Weighted cluster bounds for the Hubbard model on the square lattice of plaquettes at n = 3/4

Spin-½ electrons move on an infinite two-dimensional lattice with sites A, B, C and D in each cell. Each cell's bonds, with the far end's cell offset in brackets, are of two types:
  α (in plaquettes): A–B, A–C, B–D, C–D, with t = 1
  β (between plaquettes): B–A(1,0), D–C(1,0), C–A(0,1), D–B(0,1), with t = 0.3
Each site has four bonds.

  H = −Σ_bonds t T_ij + Σ_sites U d_i,

with T_ij = Σ_σ (c†_iσ c_jσ + h.c.), n_i = n_i↑ + n_i↓ and d_i = n_i↑ n_i↓. Here U = 16. There are n = 3/4 electrons per site, or 3 per cell, and e is the ground-state energy per site. How well do clusters of 2 to 8 sites, and stars, bound e from below?

Bounds are rounded outwards (lower ones down, upper ones up), and levels are rounded down unless marked “about”. Unless stated otherwise, gaps and percentages come from the printed numbers.

Single bonds. Sharing each site's terms equally among its bonds writes H − μ Σ n_i, with μ = 0.8, as a sum of two-site operators h.
  α, 4 per cell: h = −T_12 + 4(d_1 + d_2) − 0.2(n_1 + n_2). Its covalent and even ionic singlets form [[−0.4, −2], [−2, 3.6]]. With N = 0 to 4 electrons the lowest levels are 0, −1.2, 1.6 − 2√2 ≥ −1.2285, 2.4 and 7.2.
  β, 4 per cell: h = −0.3 T_12 + 4(d_1 + d_2) − 0.2(n_1 + n_2). Its covalent and even ionic singlets form [[−0.4, −0.6], [−0.6, 3.6]]. The levels are 0, −0.5, 1.6 − 0.2√109 ≥ −0.4881, 3.1 and 7.2.
A cell has ⟨Σ n_i⟩ = 3, so e ≥ [4 × (−1.2285) + 4 × (−0.5) + 0.8 × 3]/4 = −1.1285.

Stars. Give each site its own terms, with μ = 1, and half of each of its bonds. Its neighbours then enter through a single orbital 2, with hopping ½√(Σt²).
  Σt² = 2 × 1² + 2 × 0.3², so h = −√0.545 T_12 + 16 d_1 − n_1, with lowest levels 0, −0.5 − 0.05√318 ≥ −1.3917, −1.7077, −1.0363 and 14 for N = 0 to 4.
So e ≥ [4 × (−1.7077) + 1 × 3]/4 = −0.9577.

Upper bounds come from trial states. Uncorrelated sites, filled at random so as to minimize just the on-site terms, have energy 0. A Hartree–Fock state (local spins up to 0.38, a net spin of 0.38 per site) gives e ≤ −0.5113. Separate strips holding 3/4 of the bonds, in matrix-product states of bond dimension 120, give e ≤ −0.5347. A gap is the distance from a lower bound to −0.5347, relative to the energy 0.5347 gained over the uncorrelated sites.

Anderson's clusters. Averaging a ground state over the lattice's symmetries keeps its energy and gives equivalent terms equal means. All sites are equivalent. So if a cluster operator h has the same total coefficient, for each type of term, as one cell of H − μ Σ n_i, then 4e − 3μ = ⟨h⟩, which is at least the lowest level λ of h over all sectors of particle number and Sᶻ. Each bound has its own best μ, and a cluster's means refer to a mixture of the lowest states of h with the right density. The table gives the lower bound on e when each total is shared equally, and when the shares are optimized. Sites are named by position, so B10 is site B of cell (1,0).
row | sites | shape | bonds | largest sector | equal weights | optimized | gap | seconds
(a) | B00 D00 A10 | path | 1α 1β | 9 | −1.0472 | −0.9652 | 81% | <0.1
(b) | B00 D00 A10 C10 | 4-ring | 2α 2β | 36 | −0.8531 | −0.8531 | 60% | <0.1
(c) | A00 B00 D00 A10 | star | 2α 1β | 36 | −0.9405 | −0.8151 | 52% | <0.1
(d) | A00 B00 C00 D00 A01 | 4-ring, one dangling site | 4α 1β | 100 | −0.7205 | −0.6955 | 30% | 0.2
(e) | B00 C00 D00 B01 C10 | star | 2α 2β | 100 | −0.9563 | −0.7693 | 44% | 0.2
(f) | A00 B00 C00 D00 A01 B01 | two 4-rings | 5α 2β | 400 | −0.6628 | −0.6400 | 20% | 0.4
(g) | A00 B00 C00 D00 B01 C10 | 4-ring, two dangling sites | 4α 2β | 400 | −0.7416 | −0.6608 | 24% | 0.4
(h) | A00 B00 C00 D00 A01 B01 C01 | two 4-rings, one dangling site | 6α 2β | 1225 | −0.6815 | −0.6373 | 19% | 2
(i) | A00 B00 C00 D00 A01 B01 C10 | two 4-rings, one dangling site | 5α 3β | 1225 | −0.7160 | −0.6320 | 18% | 3
(j) | A00 B00 C00 D00 A01 B01 C01 D01 | three 4-rings | 8α 2β | 4900 | −0.6550 | −0.6271 | 17% | 3
(k) | B01 D01 C10 A11 B11 C11 D11 A12 | two 4-rings, two dangling sites | 5α 4β | 4900 | −0.7711 | −0.6287 | 18% | 10
With equal weights (e), (g), (h), (i) and (k) each lose to some smaller cluster. Optimized, (f) with 6 sites beats every equal-weight row. At equal size, optimized (c) beats (b) despite having fewer bonds.

Number the sites as listed, from 1. Row (a) has bonds α 12, β 13. Its optimized weights, at μ = 1.64, round to
  h = −4 T_12 − 1.2 T_13 + 33.21 d_1 + 26.51 d_2 + 4.28 d_3 − 3.04 n_1 − 2.36 n_2 − 1.16 n_3.
With 0, 1, 2, … electrons the lowest levels are about 0.00, −6.85, −8.781, −8.781, −5.52, 18.67, 50.88. The proved minimum gives e ≥ [−8.7808 + 1.64 × 3]/4 = −0.9652.

Row (d) has bonds α 12 13 24 34, β 35. Its optimized weights, at μ = 1.32, round to
  h = −1.62(T_12 + T_24)/2 − 2.38(T_13 + T_34)/2 − 1.2 T_35 + 22.44(d_1 + d_4)/2 + 7.55 d_2 + 24.02 d_3 + 9.99 d_5 − 1.79(n_1 + n_4)/2 − 0.78 n_2 − 2.11 n_3 − 0.6 n_5.
The levels are about 0.00, −3.74, −5.94, −6.740, −6.742, −6.37, 0.47, 9.85, 19.93, 31.18, 53.44. The proved minimum gives e ≥ [−6.7423 + 1.32 × 3]/4 ≥ −0.6956. A separate certificate, not shown, has less rounded coefficients, and its own minimum over all particle numbers gives −0.6955.

Row (f) has bonds α 12 13 24 34 56, β 35 46. Its optimized weights, at μ = 1.5, round to
  h = −0.74 T_12 − 1.72(T_13 + T_24)/2 − 1.1 T_34 − 0.44 T_56 − 1.2(T_35 + T_46)/2 + 20.78(d_1 + d_2)/2 + 31.8(d_3 + d_4)/2 + 11.42(d_5 + d_6)/2 − 1.78(n_1 + n_2)/2 − 3.04(n_3 + n_4)/2 − 1.18(n_5 + n_6)/2.
The levels are about 0.00, −3.24, −5.47, −6.49, −7.060, −7.061, −6.95, −2.09, 3.45, 12.46, 22.53, 36.35, 52.00. The proved minimum gives e ≥ [−7.0612 + 1.5 × 3]/4 = −0.6403. A separate certificate with less rounded coefficients gives −0.6400.

Row (j) has bonds α 12 13 24 34 56 57 68 78, β 35 46. In its certificate, at μ = 1.39, h is the sum over rows of the coefficient times the average of the operators.
operators | equal share | mean at equal shares (uncertified) | optimized coefficient, rounded
T_ij on α bonds, total −4:
  T_12, T_78 | 1/4 | 0.49 | −0.73
  T_13, T_24, T_57, T_68 | 1/2 | 0.63 | −1.81
  T_34, T_56 | 1/4 | 0.46 | −1.46
d_i, total 64:
  d_1, d_2, d_7, d_8 | 1/2 | 0.01 | 21.93
  d_3, d_4, d_5, d_6 | 1/2 | 0.01 | 42.07
n_i, total −5.56:
  n_1, n_2, n_7, n_8 | 1/2 | 0.81 | −1.54
  n_3, n_4, n_5, n_6 | 1/2 | 0.69 | −4.02
The terms that leave no choice add −1.2(T_35 + T_46)/2.
The levels are about 0.00, −2.46, −4.36, −5.37, −6.24, −6.56, −6.678, −6.57, −6.42, −1.57, 3.28, 8.70, 14.13, 22.80, 31.74, 42.00, 52.88. The proved minimum gives e ≥ [−6.6782 + 1.39 × 3]/4 ≥ −0.6271. Equal weights let ⟨T_13⟩ exceed ⟨T_34⟩ by 0.17, and the optimum brings both to about 0.58.

Reweighting (j) gains 0.0279, or 23% of its gap at equal weights. By the unrounded bounds of separate runs, reweighting only n_i gives 21% of that gain, only T_ij gives 7% and only d_i gives 3%. Reweighting all but n_i gives 7%, all but T_ij gives 34% and all but d_i gives 74%.

The gap 0.0924 of (j) splits among the terms of H by the difference of their uncertified means:
term | coefficient per site | mean in the bound | in the best trial state | part of the gap
T_ij on α bonds | −1 | 0.58190 | 0.57968 | 0.002
T_ij on β bonds | −0.3 | 0.51204 | 0.14434 | 0.110
d_i | 16 | 0.00678 | 0.00551 | −0.020

Result: −0.6271 ≤ e ≤ −0.5347, a gap of 17%. The lower bound comes from row (j), as worked above. The best mean-field energy found, −0.5113, is too high by 0.0234 to 0.1158.